A Delsarte–Yudin test of the axes through a regular simplex with 19 vertices as a ground state of exp(−2r²) on ℝP¹⁷

N = 19 undirected axes in ℝ¹⁸ act as classical particles. Two at an angle θ have the distance r = sin θ. The energy E sums exp(−2r²) over all 171 pairs, and E₀ is its minimum. The candidate is the axes through the vectors in ℝ¹⁹ with 1 entry 18 and 18 entries −1, normalized, in the hyperplane of zero sum.

Bounds are rounded outwards (lower ones down, upper ones up).

Each has squared length 342. Moving j of the positive entries, in C(1, j) C(18, j) ways, lowers the dot product by 361j, so the inner product of the unit vectors is 1 − (19/18)j. For axes these inner products are squared.

With t = cos²θ, a pair has f(t) = exp(2t − 2). The zonal polynomials of ℝP¹⁷ are P₁ = (18t − 1)/17, P₂ = (440t² − 120t + 3)/323, P₃ = (4576t³ − 2640t² + 330t − 5)/2261, … Decimals are calculated from unrounded values, and then rounded.
t | partners n | f | P₁ | P₂ | P₃
1/324 | 18 | 0.13617327 | −1/18 | 107/13122 | −6592/3720087
So E/N = ½ Σ n f = 1.2255594. The candidate's structure factors S_k = 1 + Σ n P_k are S₁ = 0, S₂ = 836/729, S₃ = 400159/413343, so it's a 1-design. Any configuration's S_k are sums of squares, and for h = Σ c_k P_k,
2E/N = 19c₀ − h(1) + Σ n (f − h) + Σ_(k≥1) c_k S_k.
A bound needs h ≤ f and c₁, c₂, … ≥ 0.

Equality needs h to touch f at the candidate's value of t, tangentially. That takes degree 1, which the design's strength covers. At t = 1/324, f = 0.13617327 and f′ = 0.27234654, so the tangent is h = 0.15046306 + 0.25721618 P₁. The slack f − h = (t − 1/324)² f⁽²⁾(ξ)/2 is nonnegative, like every derivative of f.

Hence E₀/N ≥ (19c₀ − h(1))/2 ≈ (19 × 0.15046306 − 0.4076792)/2. Both slack sums vanish exactly on the candidate, so it is a ground state, and 1.225559 ≤ E₀/N ≤ 1.225560. Newton's products have no negative coefficient on P₁, P₂, …, so the proof works for every f with nonnegative derivatives: the candidate is universally optimal in Cohn and Kumar's sense.